A one-dimensional cluster A₂B₂C with contact forces

The real line holds two bosons A of mass 1, two bosons B of mass 2 and one particle C of mass 1. H = Σpᵢ²/2mᵢ + Σgᵢⱼδ(xᵢ − xⱼ) over ten pairs (ħ = 1), where g(AA) = 2, g(AB) = −4, g(AC) = −3, g(BB) = −1 and g(BC) = −1. Is A₂B₂C stable, and where is the bottom E of its spectrum?

Decimal bounds, including those on the margin of stability, are rounded outwards (lower ones down, upper ones up). Percentages come from the printed bounds.

A pair of reduced mass μ has the cusp exp(−κ|x|), with κ = −μg: κ(AA) = −2 × 1/2 = −1, κ(AB) = 4 × 2/3 = 8/3, κ(AC) = 3 × 1/2 = 3/2, κ(BB) = 1 × 1 = 1 and κ(BC) = 1 × 2/3 = 2/3. So AB is bound at −½ × 8/3 × 4 = −16/3, AC is bound at −½ × 3/2 × 3 = −9/4, B₂ is bound at −½ × 1 × 1 = −1/2 and BC is bound at −½ × 2/3 × 1 = −1/3.

Hall–Post: the internal kinetic energy is the sum of the pairs' relative ones with weights (mᵢ + mⱼ)/7, and each weight divides that pair's energy. Dropping the AA repulsion leaves E ≥ −4 × (16/3)/(3/7) − 2 × (9/4)/(2/7) − (1/2)/(4/7) − 2 × (1/3)/(3/7) = −1631/24 ≥ −67.9584.

Barta: E is at least the least Hψ/ψ of any positive ψ. The product ψ of the ten cusps cancels every δ, and decays in each gap at the rate a = Σκ of the pairs spanning it. With vᵢ = −∂ᵢ ln ψ/mᵢ, the 16 orderings up to reflection have
ordering | a | v | Hψ/ψ = −Σ½mv² | probability
AABBC | 35/6, 41/3, 10, 13/3 | −35/6, −47/6, 11/6, 17/6, 13/3 | −2465/36 | 0.0476
AABCB | 35/6, 41/3, 10, 7 | −35/6, −47/6, 11/6, 3, 7/2 | −2441/36 | 0.0295
AACBB | 35/6, 41/3, 12, 7 | −35/6, −47/6, 5/3, 5/2, 7/2 | −811/12 | 0.0246
ABABC | 35/6, 15/2, 10, 13/3 | −35/6, −5/6, −5/2, 17/6, 13/3 | −153/4 | 0.0867
ABACB | 35/6, 15/2, 10, 7 | −35/6, −5/6, −5/2, 3, 7/2 | −451/12 | 0.0537
ABBAC | 35/6, 15/2, 43/6, 13/3 | −35/6, −5/6, 1/6, 17/6, 13/3 | −1121/36 | 0.1210
ABBCA | 35/6, 15/2, 43/6, 35/6 | −35/6, −5/6, 1/6, 4/3, 35/6 | −1283/36 | 0.0899
ABCAB | 35/6, 15/2, 15/2, 7 | −35/6, −5/6, 0, 1/2, 7/2 | −361/12 | 0.0716
ABCBA | 35/6, 15/2, 15/2, 35/6 | −35/6, −5/6, 0, 5/6, 35/6 | −425/12 | 0.0430
ACABB | 35/6, 43/6, 12, 7 | −35/6, −4/3, −29/6, 5/2, 7/2 | −577/12 | 0.0468
ACBAB | 35/6, 43/6, 15/2, 7 | −35/6, −4/3, −1/6, 1/2, 7/2 | −1091/36 | 0.0749
BAABC | 7, 15/2, 10, 13/3 | −7/2, −1/2, −5/2, 17/6, 13/3 | −395/12 | 0.0723
BAACB | 7, 15/2, 10, 7 | −7/2, −1/2, −5/2, 3, 7/2 | −129/4 | 0.0447
BABAC | 7, 15/2, 43/6, 13/3 | −7/2, −1/2, 1/6, 17/6, 13/3 | −929/36 | 0.1009
BACAB | 7, 15/2, 15/2, 7 | −7/2, −1/2, 0, 1/2, 7/2 | −99/4 | 0.0298
BBAAC | 7, 12, 43/6, 13/3 | −7/2, −5/2, 29/6, 17/6, 13/3 | −523/12 | 0.0630
The least value, in AABBC, proves E ≥ −2465/36 ≥ −68.4723. The probabilities go as 1/Πa, halved for ABCBA and BACAB with no separate mirror image, and averaging with their unrounded values gives E ≤ −37.3318.

The v need not be a gradient. Squaring ∂ᵢ + mᵢvᵢ proves E ≥ −max Σ½mv² whenever the separation speeds of two neighbours, before and after their exchange, add up to at least −2g: −4 for AA, 8 for AB, 6 for AC, 2 for BB and 2 for BC. The optimum rounds to this, with v reversed and negated in mirror images.
ordering | v | Σ½mv²
AABBC | −4.07, −6.07, 1.16, 2.16, 3.5 | 38.8411
AABCB | −4.07, −6.07, 1.05, 2.25, 2.91 | 38.80675
AACBB | −4.11, −6.11, 1.01, 1.81, 2.81 | 38.79435
ABABC | −5.71, −1.81, −1.04, 3, 4.4 | 38.79895
ABACB | −5.71, −1.88, −1, 3.1, 3.7 | 38.83145
ABBAC | −5.99, −1.19, −0.19, 3.77, 4.97 | 38.84915
ABBCA | −6.17, −0.78, 0.22, 1.25, 6.05 | 38.77375
ABCAB | −6, −1.52, −0.61, 1.29, 4.18 | 38.8009
ABCBA | −6.08, −0.97, 0, 0.97, 6.08 | 38.8482
ACABB | −5.47, −2.24, −3.36, 2.26, 3.26 | 38.84925
ACBAB | −6.02, −1.97, −0.88, 1.5, 4.11 | 38.85215
BAABC | −4.19, −0.09, −2.09, 3.06, 4.41 | 38.83185
BAACB | −4.23, −0.06, −2.06, 3.09, 3.74 | 38.77815
BABAC | −4.28, −1.08, 0.5, 3.35, 5.3 | 38.80785
BACAB | −4.37, −0.85, 0, 0.85, 4.37 | 38.9163
BBAAC | −3.29, −2.29, 4.13, 2.13, 4.9 | 38.8701
In ABBAC, for instance, AB has 4.8 + 3.2 = 8 with BABAC, BB has 2 × 1 = 2, BA has 3.96 + 4.04 = 8 with ABABC and AC has 1.2 + 4.8 = 6 with ABBCA. Hence E ≥ −38.9163.

For an upper bound, let the rate in a gap depend freely on the two groups that it separates: a = 5.8 for A–AB₂C, 7.5 for B–A₂BC, 4.6 for C–A₂B₂, 12.1 for A₂–B₂C, 8.4 for AB–ABC, 7.7 for AC–AB₂, 11.6 for B₂–A₂C and 10.1 for BC–A₂B.
ordering | probability, rounded to sum to 1 | v | Σ½mv² | contacts Σga
AABBC | 0.0612 | −5.8, −6.3, 1, 2.75, 4.6 | 55.81 | 11.6 − 48.4 − 10.1 − 4.6 = −51.5
AABCB | 0.0376 | −5.8, −6.3, 1, 2.6, 3.75 | 55.11 | 11.6 − 48.4 − 10.1 − 7.5 = −54.4
AACBB | 0.0327 | −5.8, −6.3, 0.5, 2.05, 3.75 | 55.06 | 11.6 − 36.3 − 11.6 − 7.5 = −43.8
ABABC | 0.0882 | −5.8, −1.3, −1.7, 2.75, 4.6 | 38.10 | −23.2 − 33.6 − 40.4 − 4.6 = −101.8
ABACB | 0.0541 | −5.8, −1.3, −1.7, 2.6, 3.75 | 37.40 | −23.2 − 33.6 − 30.3 − 7.5 = −94.6
ABBAC | 0.1157 | −5.8, −1.3, 0.35, 3.1, 4.6 | 34.02 | −23.2 − 8.4 − 30.8 − 13.8 = −76.2
ABBCA | 0.0917 | −5.8, −1.3, 0.35, 1.9, 5.8 | 37.26 | −23.2 − 8.4 − 7.7 − 17.4 = −56.7
ABCAB | 0.0650 | −5.8, −1.3, 0, 0.9, 3.75 | 32.98 | −23.2 − 8.4 − 25.2 − 30 = −86.8
ABCBA | 0.0421 | −5.8, −1.3, 0, 1.3, 5.8 | 37.02 | −23.2 − 8.4 − 8.4 − 23.2 = −63.2
ACABB | 0.0514 | −5.8, −1.9, −3.9, 2.05, 3.75 | 44.50 | −17.4 − 23.1 − 46.4 − 7.5 = −94.4
ACBAB | 0.0709 | −5.8, −1.9, −0.35, 0.9, 3.75 | 33.22 | −17.4 − 7.7 − 33.6 − 30 = −88.7
BAABC | 0.0682 | −3.75, −0.9, −1.7, 2.75, 4.6 | 34.06 | −30 + 16.8 − 40.4 − 4.6 = −58.2
BAACB | 0.0418 | −3.75, −0.9, −1.7, 2.6, 3.75 | 33.36 | −30 + 16.8 − 30.3 − 7.5 = −51
BABAC | 0.0895 | −3.75, −0.9, 0.35, 3.1, 4.6 | 29.98 | −30 − 33.6 − 30.8 − 13.8 = −108.2
BACAB | 0.0251 | −3.75, −0.9, 0, 0.9, 3.75 | 28.94 | −30 − 25.2 − 25.2 − 30 = −110.4
BBAAC | 0.0648 | −3.75, −2.05, 3.9, 3.1, 4.6 | 41.26 | −7.5 − 46.4 + 15.4 − 13.8 = −52.3
The unrounded entries give E ≤ −37.9658, and sums of 3, 8 and 24 such functions, with identical particles told apart and then symmetrized, give −38.0520, −38.2286 and −38.3064 (3.7 s).

Against E ≤ −38.3064, relative gaps are 77% for Hall–Post, 79% for Barta and 1.4% for the unrounded v, whose bound is −38.8251 (50 ms). Dropping the AA repulsion lowers that to −43.461. Uncertified, the optimum's multipliers (and the trial state) give probability 0.108 (0.113) to ABBAC, 0.091 (0.093) to ABABC and 0.075 (0.086) to BABAC, the trial state's three likeliest orderings, while ⟨δ⟩ is 2.02 (2.12) for AA, 3.59 (3.54) for AB, 2.65 (2.62) for AC, 3.29 (3.41) for BB and 2.54 (2.60) for BC.

The same bound on the fragments gives thresholds of at least −25.9742 for C + A₂B₂, at least −20.6152 for A + AB₂C, at least −17.4636 for B + A₂BC, at least −16.3950 for AC + AB₂, at least −14.9153 for AB + ABC, at least −9.3335 for BC + A₂B, at least −4.5001 for B₂ + A₂C and at least −1.5496 for A₂ + B₂C. So A₂B₂C is stable, by at least 12.3322, or about 32% of |E|.